Which of P, Q, G, T1 and T2 are needed: 8 electrons in 6 orbitals of the molecule C[Se]Cl

The molecule CH₃ClSe (SMILES C[Se]Cl). Bond lengths in Å: C–Se 1.95; Se–Cl 2.14. We keep 8 electrons in 6 localized RHF/def2-SVP orbitals, and freeze the other 52. Filled in the mean field: 1 = s(Se), 2 = σ(Se–Cl), 3 = σ(C–Se), 4 = p(Se). Empty: 5 = σ*(Se–Cl), 6 = σ*(C–Se).

H = Σ h_pq E_pq + ½ Σ (pq|rs)(E_pq E_rs − δ_qr E_ps), where E_pq = a_p†a_q + b_p†b_q, and a and b annihilate up and down electrons. Our bounds are for this finite model, defined by these rounded integrals, with h_pq = h_qp, (pq|rs) = (qp|rs) = (rs|pq) and all others zero. Repulsion integrals under 8 were replaced by their mean field. All energies are in millihartree.
h11 = −3272, h22 = −3070, h33 = −3136, h44 = −2881, h55 = −2550, h66 = −2418, h12 = −191, h13 = −224, h15 = −86, h16 = 95, h23 = −81, h25 = −321, h26 = 37, h35 = −18, h36 = 302, h56 = 13
(11|11) = 523, (11|22) = 315, (11|33) = 336, (11|44) = 426, (11|55) = 365, (11|66) = 339, (22|22) = 550, (22|33) = 290, (22|44) = 319, (22|55) = 420, (22|66) = 281, (33|33) = 566, (33|44) = 353, (33|55) = 309, (33|66) = 483, (44|44) = 431, (44|55) = 339, (44|66) = 333, (55|55) = 390, (55|66) = 298, (66|66) = 463
(12|12) = 20, (13|13) = 21, (14|14) = 86, (15|15) = 57, (16|16) = 41, (23|23) = 8, (24|24) = 13, (25|25) = 99, (26|26) = 9, (34|34) = 22, (35|35) = 13, (36|36) = 120, (45|45) = 19, (46|46) = 17, (56|56) = 15
(11|15) = −15, (11|16) = 24, (11|25) = 85, (11|35) = −12, (11|36) = −81, (11|56) = 19, (22|12) = 36, (22|15) = 62, (22|23) = 16, (22|25) = −51, (22|35) = 16, (22|36) = −49, (22|56) = −24, (33|13) = 40, (33|15) = −9, (33|16) = −60, (33|25) = 59, (33|26) = −23, (33|36) = 43, (44|12) = 13, (44|13) = 18, (44|15) = 8, (44|16) = −13, (44|25) = 68, (44|36) = −65, (55|12) = 16, (55|13) = 10, (55|15) = 23, (55|36) = −54, (66|13) = 18, (66|16) = −37, (66|25) = 53, (66|26) = −18, (66|36) = 57
(12|15) = 30, (12|25) = 10, (13|15) = −10, (13|16) = −27, (13|36) = −11, (14|24) = 10, (14|34) = 19, (14|45) = 11, (14|46) = −16, (15|16) = 13, (15|35) = 10, (15|56) = −10, (16|36) = −10, (23|35) = 9, (23|36) = −9, (23|56) = −9, (24|45) = 14, (25|26) = −12, (25|36) = −20, (25|56) = 9, (34|46) = −17, (35|56) = −12

We want the energy E of the lowest singlet to within 0.3. In which order should the standard conditions be added, and which make others redundant? The variational 2-RDM (two-electron reduced density matrix) lower bound, or bootstrap, is a semidefinite program. Its unknowns are the one- and two-body moments (expectation values), and it minimizes ⟨H⟩ under conditions that the true state meets. The moments that it finds, the minimizer, need not be those of any state. They can be taken real, and averaged over spin rotations and the changes of orbitals' signs that leave H unchanged. They obey the sum rules ⟨N⟩ = 8, ⟨E_pq N⟩ = 8⟨E_pq⟩ and ⟨S²⟩ = 0, with ⟨b_p†a_q S₊⟩ = 0 since S₊ = Σ a_p†b_p annihilates a singlet. The usual conditions are ⟨O†O⟩ ≥ 0 for every O that removes two electrons (the P condition), adds two (Q) or moves one (G), and each splits into a singlet and a triplet block by the spin of O. We start with G alone. We leave aside doublet T2, which is by far the largest block. At each step we try several further conditions, and keep the cheapest that meets the target, or else the cheapest that gains at least two thirds as much as the best.

For orbital 1, say, α1 = a1†a1, β1 = b1†b1, α1′ = 1 − α1, n1 = E11, m1 = 2 − n1, S1 is its spin, and z1, s1 and d1 project on zero, single and double occupation. A configuration lists the number of electrons in each orbital. The upper bound comes from a trial state, here the lowest singlet eigenvector, at −14860.036. Its main configurations, with their weights rounded down, are 222200 97.4%, 220202 1.0%, 202220 0.79%, 022220 0.18%, 121202 0.11%, 222020 0.06%. Numbers are computed in floating point unless they are called proved. Proved bounds are rounded outwards. Unproved energies and gains can be off by 1 in their last digit, as we round them so that they add up. Working uses the printed numbers, an expectation value given without working uses the unrounded moments, and a 0 may be a small number rounded.

Step 1. G alone gives −14878.367, which leaves a gap of 18.331. We show a few of the moments, rounded, in units of 10⁻³. We mostly pick ones that differ a lot from the trial state's, or that a test below depends on.
moment | meaning | trial state | minimizer
n5 | electrons in σ*(Se–Cl) | 24 | 64
n5n6 | electrons in σ*(Se–Cl) times electrons in σ*(C–Se) | 2 | 85
E41² | a pair from s(Se) to p(Se) | 3 | −27
E51² | a pair from s(Se) to σ*(Se–Cl) | −86 | −213
E54² | a pair from p(Se) to σ*(Se–Cl) | −52 | −202
E61² | a pair from s(Se) to σ*(C–Se) | −52 | −191
E63² | a pair from σ(C–Se) to σ*(C–Se) | −206 | −264
Against the trial state, the minimizer changes the terms of H that move no electrons by +22.42. Among the others, it saves most on moving a pair from s(Se) to σ*(Se–Cl) (−7.28), then a pair from σ(Se–Cl) to σ*(Se–Cl) (−7.13), then a pair from σ(C–Se) to σ*(C–Se) (−6.94).
With K = n5 + n6 electrons excited, ⟨K(K − 1)⟩/⟨K⟩ would be 1 for double excitations alone. It is 1.02 in the trial state and 2.52 in the minimizer, whose excitations come in larger bunches.

To find the numbered tests, we scan thousands of simple inequalities at the minimizer, and pick a few that it breaks, favouring short ones with a large estimated gain.

(1) This tests the amplitude for moving a pair from s(Se) to σ*(Se–Cl) with the Q operators u = a1†b1†, v = a4†b4† and w = a5†b5†.
⟨u†u⟩ = ⟨α1′β1′⟩ = 7
⟨v†v⟩ = ⟨α4′β4′⟩ = 7
⟨w†w⟩ = ⟨α5′β5′⟩ = ⟨1 − α5 − β5 + α5β5⟩ = 1000 − 32 − 32 + 32 = 968
⟨u†v⟩ = ⟨a4†b4†b1a1⟩ = −13
⟨u†w⟩ = ⟨a5†b5†b1a1⟩ = −107
⟨v†w⟩ = ⟨a5†b5†b4a4⟩ = −101
For O = 7u + 7v + w, ⟨O†O⟩ = 49(7) + 49(7) + 968 + 98(−13) + 14(−107) + 14(−101) = −2532, which is impossible. The trial state gives 348.

(2) This tests the amplitude for moving a pair from σ(C–Se) to σ*(C–Se) with the P operators u = a6b6, v = a3b3 and w = a1b1.
⟨u†u⟩ = ⟨α6β6⟩ = 23
⟨v†v⟩ = ⟨α3β3⟩ = ⟨1 − α3′ − β3′ + α3′β3′⟩ = 1000 − 19 − 19 + 13 = 975
⟨w†w⟩ = ⟨α1β1⟩ = ⟨1 − α1′ − β1′ + α1′β1′⟩ = 1000 − 11 − 11 + 7 = 985
⟨u†v⟩ = ⟨a6†b6†b3a3⟩ = −132
⟨u†w⟩ = ⟨a6†b6†b1a1⟩ = −96
⟨v†w⟩ = ⟨a3†b3†b1a1⟩ = −1
For O = 14u + 2v + w, ⟨O†O⟩ = 196(23) + 4(975) + 985 + 56(−132) + 28(−96) + 4(−1) = −691, which is impossible. The trial state gives 983.

Erdahl's T1 condition is ⟨O†O + OO†⟩ ≥ 0 for any sum O of products of three annihilators. The three-body terms cancel. T2 is like T1, but for products of a creator followed by two annihilators. Doublet or quartet limits O to that spin.
A condition's cost is its number of Lagrange multipliers: one for an equation or inequality, and r(r + 1)/2 for each spin block with r rows, which makes 2034 for P, Q and G. Its least eigenvalue is that of its matrix at the current minimizer, in the moments' units, with a row for each distinct product of operators. Its gain is the rise in the bound when we add it and solve again.
condition | cost | least eigenvalue | gain
singlet P | 231 | −60 | 6.123
triplet P | 120 | 3.6 | 0.000
singlet Q | 231 | −93 | 16.380
triplet Q | 120 | −6.6 | 3.652
doublet T1 | 2485 | −56 | 11.019
quartet T1 | 210 | −4.6 | 0.403
quartet T2 | 4095 | −27 | 16.290
We keep singlet Q, and the gap falls to 1.951.

Step 2. The unit is now 10⁻⁴.
moment | meaning | trial state | minimizer
m2n5 | holes in σ(Se–Cl) times electrons in σ*(Se–Cl) | 349 | 376
m3n5 | holes in σ(C–Se) times electrons in σ*(Se–Cl) | 16 | 130
n5n6 | electrons in σ*(Se–Cl) times electrons in σ*(C–Se) | 18 | 183
E52E63 | electrons from σ(Se–Cl) to σ*(Se–Cl) and from σ(C–Se) to σ*(C–Se) | 508 | 736
E63E25 | electrons from σ(C–Se) to σ*(C–Se) and from σ*(Se–Cl) to σ(Se–Cl) | −98 | −145
⟨K(K − 1)⟩/⟨K⟩ is 1.53, against 1.02 in the trial state.

(3) This tests the amplitude for moving an electron from σ*(Se–Cl) to σ*(C–Se) with the Q operators u = b2†b5† and v = b2†b6†.
⟨u†u⟩ = ⟨β2′β5′⟩ = ⟨β2′ − β2′β5⟩ = 91 − 96 = −5, which is already impossible
⟨v†v⟩ = ⟨β2′β6′⟩ = ⟨β2′ − β2′β6⟩ = 91 − 21 = 70
⟨u†v⟩ = ⟨−b6†b5β2′⟩ = 10
For O = 7u − v, ⟨O†O⟩ = 49(−5) + 70 − 14(10) = −315, which is impossible. The trial state gives 23.2.

(4) This tests the amplitude for moving two electrons from σ(C–Se) and σ*(Se–Cl) to σ(Se–Cl) and σ*(C–Se) with the T2 operators u = b2†a2b6, v = a3†a2a5 and w = b2†b3a5, writing (u,v) for ⟨u†v + vu†⟩.
(u,u) = ⟨α2β2′β6 + α2′β2β6′⟩ = ⟨α2′ − α2′β2′ − α2′β6 + β2′β6⟩ = 91 − 86 − 25 + 21 = 1
(v,v) = ⟨α2α3′α5 + α2′α3α5′⟩ = ⟨α2′ − α2′α3′ − α2′α5 + α3′α5⟩ = 91 − 18 − 96 + 31 = 8
(w,w) = ⟨β2′β3α5 + β2β3′α5′⟩ = ⟨β3′ − β2′β3′ + β2′α5 − β3′α5⟩ = 124 − 18 + 92 − 34 = 164
(u,v) = ⟨a3†b6†b2a5⟩ = −2
(u,w) = ⟨−a2†b6†b3a5⟩ = 37
(v,w) = ⟨a3†b3†b2a2⟩ = 27
For O = 5u + 2v − w, (O,O) = 25(1) + 4(8) + 164 + 20(−2) − 10(37) − 4(27) = −297, which is impossible. The trial state gives 131.

condition | cost | least eigenvalue | gain
singlet P | 231 | −104 | 0.304
triplet P | 120 | 9.1 | 0.000
triplet Q | 120 | −9.9 | 0.621
doublet T1 | 2485 | −101 | 1.253
quartet T1 | 210 | −5.1 | 0.025
quartet T2 | 4095 | −68 | 1.635
We keep doublet T1, and the gap falls to 0.698.

Step 3.
moment | meaning | trial state | minimizer
d5 | σ*(Se–Cl) doubly occupied | 114 | 125
m3n5 | holes in σ(C–Se) times electrons in σ*(Se–Cl) | 16 | 60
m4n6 | holes in p(Se) times electrons in σ*(C–Se) | 9 | 40
n5n6 | electrons in σ*(Se–Cl) times electrons in σ*(C–Se) | 18 | 83
E52E63 | electrons from σ(Se–Cl) to σ*(Se–Cl) and from σ(C–Se) to σ*(C–Se) | 508 | 609
⟨K(K − 1)⟩/⟨K⟩ is 1.27, against 1.02 in the trial state.

(5) An odd number of electrons in s(Se), σ(C–Se), p(Se) and σ*(C–Se) leaves a net spin. With Y = m1 + m3 + m4 − n6 − 1 and T = S1 + S3 + S4 + S6, Y + 2Tz is odd, so its square is at least 1, and averaging over rotations gives 3Y² + 4T² ≥ 3.
⟨Y²⟩ = ⟨1 − m1 − m3 − m4 + 3 n6 + 2 z1 + 2 z3 + 2 z4 + 2 d6 + 2 m1m3 + 2 m1m4 − 2 m1n6 + 2 m3m4 − 2 m3n6 − 2 m4n6⟩ = 10000 − 84 − 241 − 31 + 3(275) + 2(31) + 2(110) + 2(14) + 2(132) + 2(31) + 2(3) − 2(76) + 2(15) − 2(470) − 2(40) = 9969
⟨T²⟩ = ⟨¾ s1 + ¾ s3 + ¾ s4 + ¾ s6 + 2 S1·S3 + 2 S1·S4 + 2 S1·S6 + 2 S3·S4 + 2 S3·S6 + 2 S4·S6⟩ = ¾(21) + ¾(21) + ¾(2) + ¾(11) + 2(−10) + 2(−1) + 2(0) + 2(0) + 2(−6) + 2(0) = 7.25
⟨3Y² + 4T² − 3⟩ = 3(9969) + 4(7.25) − 30000 = −64, which is impossible. The trial state gives 33.

(6) This tests the amplitude for moving two electrons from σ(C–Se) and σ*(Se–Cl) to σ(Se–Cl) and σ*(C–Se) with the T2 operators u = b5†a5a6, v = b6†a3a6 and w = b2†a3a5.
(u,u) = ⟨α5β5′α6 + α5′β5α6′⟩ = ⟨β5 − α5β5 + α5α6 − β5α6⟩ = 2
(v,v) = ⟨α3α6β6′ + α3′α6′β6⟩ = ⟨α6 − α3′α6 + α3′β6 − α6β6⟩ = 1
(w,w) = ⟨β2′α3α5 + β2α3′α5′⟩ = ⟨α3′ − β2′α3′ + β2′α5 − α3′α5⟩ = 190
(u,v) = ⟨−a5†b6†b5a3⟩ = −1
(u,w) = ⟨a6†b2†b5a3⟩ = −27
(v,w) = ⟨−a5†b6†b2a6⟩ = 0
For O = 7u + 3v + w, (O,O) = 49(2) + 9(1) + 190 + 42(−1) + 14(−27) + 6(0) = −123, which is impossible. The trial state gives 57.

condition | cost | least eigenvalue | gain
singlet P | 231 | 0.17 | 0.000
triplet P | 120 | 8.4 | 0.000
triplet Q | 120 | −5.1 | 0.257
quartet T1 | 210 | 0.70 | 0.000
quartet T2 | 4095 | −7.9 | 0.634
The last addition has cut the gain of singlet P from 0.304 to 0.000. We keep quartet T2, and the gap falls to 0.064.

That meets the target. Have later blocks made earlier ones redundant? We try without each, as long as one of P, Q and G stays whole to keep the moments bounded.
without | cost saved | gap
singlet Q | 231 | 0.977
doublet T1 | 2485 | 0.316
quartet T2 | 4095 | 0.698
The target needs each of these.

T2′ extends T2 by letting each of its two squares add its own single annihilators, on any of the same orbitals, to O.
We are left with singlet G, triplet G, singlet Q, doublet T1 and quartet T2, which cost 8143 and leave 0.064. For comparison, P, Q and G leave 0.783, and all nine blocks leave 0.057. Adding all of T2′ to those, at a cost of 30201, would leave 0.005.

For the conditions that we kept, the Lagrange multipliers write H as a constant plus terms with nonnegative expectation values (a sum-of-squares certificate, too long to print). Rounding them and the trial state, checking in exact arithmetic and rounding the result outwards proves −14860.101 ≤ E ≤ −14860.036.
Evaluating the certificate in the trial state shows where the remaining gap is, rounded so as to add up: 0.015 in singlet G, 0.005 in triplet G, 0.011 in singlet Q, 0.010 in doublet T1 and 0.023 in quartet T2.